Certified correlations of a spin-½ Heisenberg strip with four sites, one triangle and one pendant spin per cell

Each cell n ∈ ℤ has spins aₙ, bₙ, cₙ and dₙ of length ½ (ħ = 1), and

H = Σₙ [1.5 (aₙ·bₙ + bₙ·cₙ) + aₙ·cₙ + aₙ·aₙ₊₁ + cₙ·dₙ].

Bound the mean of O = aₙ·aₙ₊₁, averaged over n, in every ground state, and then other correlations.

Bounds, including those on probabilities, are rounded outwards (lower ones down, upper ones up). Widths and probabilities come from the printed bounds.

The spectrum of O runs from −0.75 to 0.25. A matrix-product state of bond dimension χ = 48 has energy at most U = −2.0228 per cell. A ground state of H is a trial state for H + tΣₙO, so if that operator's energy is at least L(t), then t⟨O⟩ ≥ L(t) − U.

For t = −1, that operator is the sum of the translates of

K = 1.5 a₁·b₁ + a₁·c₁ + 1.5 b₁·c₁ + c₁·d₁.

The cluster also holds a₂, which this operator leaves free but the sectors count. The sectors of K begin at −(5 + √7)/4 ≈ −1.9114 for total spin ½, −1.218 for 3/2 and 1.25 for 5/2. So ⟨O⟩ ≤ (−1.912 + 2.0228)/(−1) ≤ −0.110.

Averaged over translations, any state's density matrix on the consecutive sites d₁, a₂, b₂, c₂, d₂, a₃, b₃, c₃, d₃, a₄, b₄ (written d₁…b₄) has equal marginals on its first and last seven spins. Minimizing the energy over all such matrices, at round values of t picked with hindsight from the optimization below, gives:

t | L(t) | ⟨O⟩
−1 | −1.912 | ≤ −0.110
−0.5 | −1.940 | ≤ −0.165
−0.2 | −1.9908 | ≤ −0.160
0.2 | −2.1022 | ≥ −0.397
0.5 | −2.209 | ≥ −0.373
1 | −2.412 | ≥ −0.390

With t optimized for each side, and shown rounded, the interval closes as follows. Each row rests on separate certificates, which are not printed. At infinite t, H drops out, which leaves a bound on O alone, such as an end of its spectrum. Widths are fractions of the operator's spectral range.

best cluster tried of each length, by L(0) | L(0) | best t (lower, upper) | ⟨O⟩ | width | time
a₁…a₂ | −2.203 | ∞, −0.753 | −0.75 to −0.128 | 62% | 0.2 s
a₁…b₂ | −2.203 | ∞, −0.746 | −0.75 to −0.128 | 62% | 0.08 s
a₁…c₂ | −2.181 | ∞, −0.71 | −0.75 to −0.131 | 62% | 0.09 s
a₁…d₂ | −2.181 | ∞, −0.71 | −0.75 to −0.131 | 62% | 0.1 s
a₁…a₃ | −2.054 | 0.70, −0.425 | −0.409 to −0.163 | 25% | 0.4 s
d₁…a₄ | −2.046 | 0.53, −0.38 | −0.384 to −0.167 | 22% | 1 s
d₁…b₄ | −2.042 | 0.448, −0.337 | −0.372 to −0.175 | 20% | 5 s

Without any U, d₁…b₄ allows −0.501 to 0.25; with U = −1.031 (χ = 1), −0.501 to 0.25; with U = −1.896 (χ = 2), −0.483 to 0.015; with U = −1.982 (χ = 4), −0.430 to −0.089; with U = −2.0198 (χ = 8), −0.378 to −0.167.

The same method bounds other means. The last two columns, from the density matrix that gives L(0) and from the trial state, are uncertified.

operator | spectral range | proved on d₁…b₄ | width | at L(0) | trial state
aₙ·bₙ | 1 | −0.655 to −0.404 | 25% | −0.543 | −0.575
aₙ·cₙ | 1 | 0.027 to 0.178 | 15% | 0.111 | 0.118
aₙ·aₙ₊₁ | 1 | −0.372 to −0.175 | 20% | −0.280 | −0.233
bₙ·cₙ | 1 | −0.405 to −0.123 | 28% | −0.263 | −0.248
cₙ·dₙ | 1 | −0.727 to −0.561 | 17% | −0.663 | −0.673
dₙ·aₙ₊₁ | 1 | −0.005 to 0.143 | 15% | 0.075 | 0.065
bₙ·dₙ | 1 | 0.098 to 0.228 | 13% | 0.177 | 0.172
cₙ·aₙ₊₁ | 1 | −0.134 to 0.025 | 16% | −0.052 | −0.043
dₙ·bₙ₊₁ | 1 | −0.198 to −0.016 | 18% | −0.108 | −0.087

These averages over n have consequences. The spins aₙ and bₙ are entangled for at least some n, as −0.404 < −0.25, the limit for separable states, and form a singlet with mean probability 65.4 to 90.5%. The term aₙ·cₙ has a positive mean energy, at least 0.027. The spins cₙ and dₙ are entangled for at least some n, as −0.561 < −0.25, and form a singlet with mean probability 81.1 to 97.7%. The signs of ⟨dₙ·aₙ₊₁⟩ and ⟨cₙ·aₙ₊₁⟩ stay open.